Heat-bath dynamics of the Lifson–Roig helix–coil model

Each residue of an infinite chain is coil (c) or helical (h). A configuration's weight has a factor 2/3 for each h between two h's and 1/10 for each h that is next to a c. At rate 1 each site is redrawn given all the others. Bound the generator's gap Δ in equilibrium.

All bounds are rounded outwards (lower ones down, upper ones up), and net rates are rounded down. The percentage width comes from the printed bounds.

Minus the generator is H = Σhᵢ, with projectors hᵢ = 1 − (conditional average over site i). In each context, with a dot for that site, the odds of c:h are
10:1 in cc·cc cc·ch cc·hc ch·cc ch·ch hc·cc hc·ch hc·hc
3:2 in cc·hh ch·hc hc·hh hh·cc hh·ch
9:40 in ch·hh hh·hc
27:800 in hh·hh

Path coupling gives Δ ≥ κ if a one-site difference between two copies always heals faster, by κ, than it spreads. It spreads to a neighbour at the difference of that neighbour's two flip rates. The worst contexts, one for each net rate:
context | healing rate | spreading rates at offsets −2,−1,1,2 | net
cchh·hhhh | 1 | 17/55, 391/539, 2346/4135, 6120/40523 | −0.753
cchh·hchc | 1 | 17/55, 391/539, 17/55, 102/245 | −0.760
chhh·hhhc | 1 | 102/245, 2346/4135, 2346/4135, 102/245 | −0.968
cchh·hhhc | 1 | 17/55, 391/539, 2346/4135, 102/245 | −1.02
cchh·hhcc | 1 | 17/55, 391/539, 391/539, 17/55 | −1.07
So it fails.

H² is H plus anticommutators, and only nearby ones can be negative. They obey {hᵢ,hⱼ} ≥ −c(hᵢ + hⱼ), with c the largest canonical correlation below 1 between the two sites, given the rest. The leading cases at each distance, one for each nonzero value:
context | joint weights | c²
cc··hc | [[30,3], [3,2]] | 51²/(33·5·33·5) = 289/3025
cc··hh | [[90,60], [9,40]] | 3060²/(150·49·99·100) = 1734/13475
ch··hc | [[90,9], [9,40]] | 3519²/(99·49·99·49) = 152881/290521
ch··hh | [[270,180], [27,800]] | 211140²/(450·827·297·980) = 917286/2228765
hh··hh | [[81,54], [54,1600]] | 126684²/(135·1654·135·1654) = 0.322
cc·h·cc | [[30,3], [3,2]] | 51²/(33·5·33·5) = 289/3025
cc·h·hc | [[90,60], [9,40]] | 3060²/(150·49·99·100) = 1734/13475
cc·h·hh | [[270,1200], [27,800]] | 183600²/(1470·827·297·2000) = 20808/445753
ch·h·hc | [[27,18], [18,80]] | 1836²/(45·98·45·98) = 10404/60025
ch·h·hh | [[81,360], [54,1600]] | 110160²/(441·1654·135·1960) = 124848/1985627
hh·h·hh | [[243,1080], [1080,32000]] | 6609600²/(1323·33080·1323·33080) = 0.0228
So c ≤ 391/539 and 102/245 at distances 1 and 2: H² ≥ (1 − 2Σc)H has coefficient −1.28 and fails.

The transfer matrix on cc, ch, hc, hh is [[30,30,0,0], [0,0,3,3], [30,30,0,0], [0,0,3,20]]/30. From x(300x³ − 500x² + 170x + 17) = 0 its top eigenvalue is 1.110, with left vector (1, 1, 0.1104, 0.2254) and right (1, 0.1104, 1, 0.2254). Unrounded, these give P(ccc) = 0.708, P(cch) = 0.0782, P(chc) = 0.0708, P(chh) = 0.0160, P(hcc) = 0.0782, P(hch) = 0.00863, P(hhc) = 0.0160, P(hhh) = 0.0240, which add up to 1 before rounding.

Upper bounds. A test function Σₓe^(ikx)uₓ gives Δ ≤ f/S, its Dirichlet form over its variance, per site. Below, [w] is 1 where the string w occurs and 0 elsewhere. For u = [hhh] at k = 0, f sums probability × rate × |change|² over one direction of each move that contributes: c(h→c)hh 0.00958 × 3/5 × 1; ch(h→c)hc 0.00383 × 3/5 × 1; ch(h→c)hh 0.00575 × 9/49 × 4; hh(h→c)c 0.00958 × 3/5 × 1; hh(h→c)hc 0.00575 × 9/49 × 4; hh(h→c)hh 0.00865 × 27/827 × 9. S is the Fourier sum of the covariances at all distances, and both come from unrounded values. The best few distinct bounds from each length of string, with k the best multiple of π/2 or π/3 for each u:
u | mean | covariance at distance 0, 1, … | k | S | f | Δ ≤
[c] | 0.873 | 0.111, 0.0239, 0.0165 | 0 | 0.235 | 0.0922 | 0.393
[cc] | 0.786 | 0.168, 0.0898, 0.0194 | 0 | 0.44840 | 0.28066 | 0.626
[hh] | 0.0399 | 0.0384, 0.0224, 0.0128 | 0 | 0.1432 | 0.04188 | 0.293
[ccc] | 0.708 | 0.207, 0.136, 0.0728 | 0 | 0.707 | 0.538 | 0.761
[hhh] | 0.0240 | 0.0234, 0.0138, 0.00807 | 0 | 0.0888 | 0.0248 | 0.280
[hhhh] | 0.0144 | 0.0142, 0.00844, 0.00498, 0.00291 | 0 | 0.0547 | 0.0159 | 0.291
Optimizing u on 3, 4, 5, 7, 9 sites (4, 8, 16, 64, 256 parameters, 0.6 s) gives Δ ≤ 0.232, 0.215, 0.208, 0.201, 0.198 at k = 0.

Lower bounds. Let εₘ be the least nonzero level of m consecutive terms with the worst fixed boundary. Terms more than 2 apart commute, so their products are ≥ 0, and ‖h‖ ≤ 1. Squaring the block and adding its translates, as Knabe did, then gives Δ ≥ (mεₘ − 2²)/(m − 2), which no length below makes positive. A semidefinite program also finds a γ for which H² − γH splits into positive m-term pieces and positive distant products, so Δ ≥ γ.
m | largest matrix | εₘ ≥ | that boundary | unknowns in the program | γ | seconds
3 | 8 | 0.2249 | ch…hh | 96 | 0.0119 | 0.08
4 | 16 | 0.1718 | hh…hh | 448 | 0.0529 | 0.2
5 | 32 | 0.1340 | hh…hh | 1920 | 0.0814 | 2
6 | 64 | 0.1154 | hh…hh | 7936 | 0.105 | 97
7 | 128 | 0.1070 | hh…hh | – | not run | 0.1
8 | 256 | 0.1042 | hh…hh | – | not run | 0.6

So 0.105 ≤ Δ ≤ 0.198, a width of 47% of the upper bound.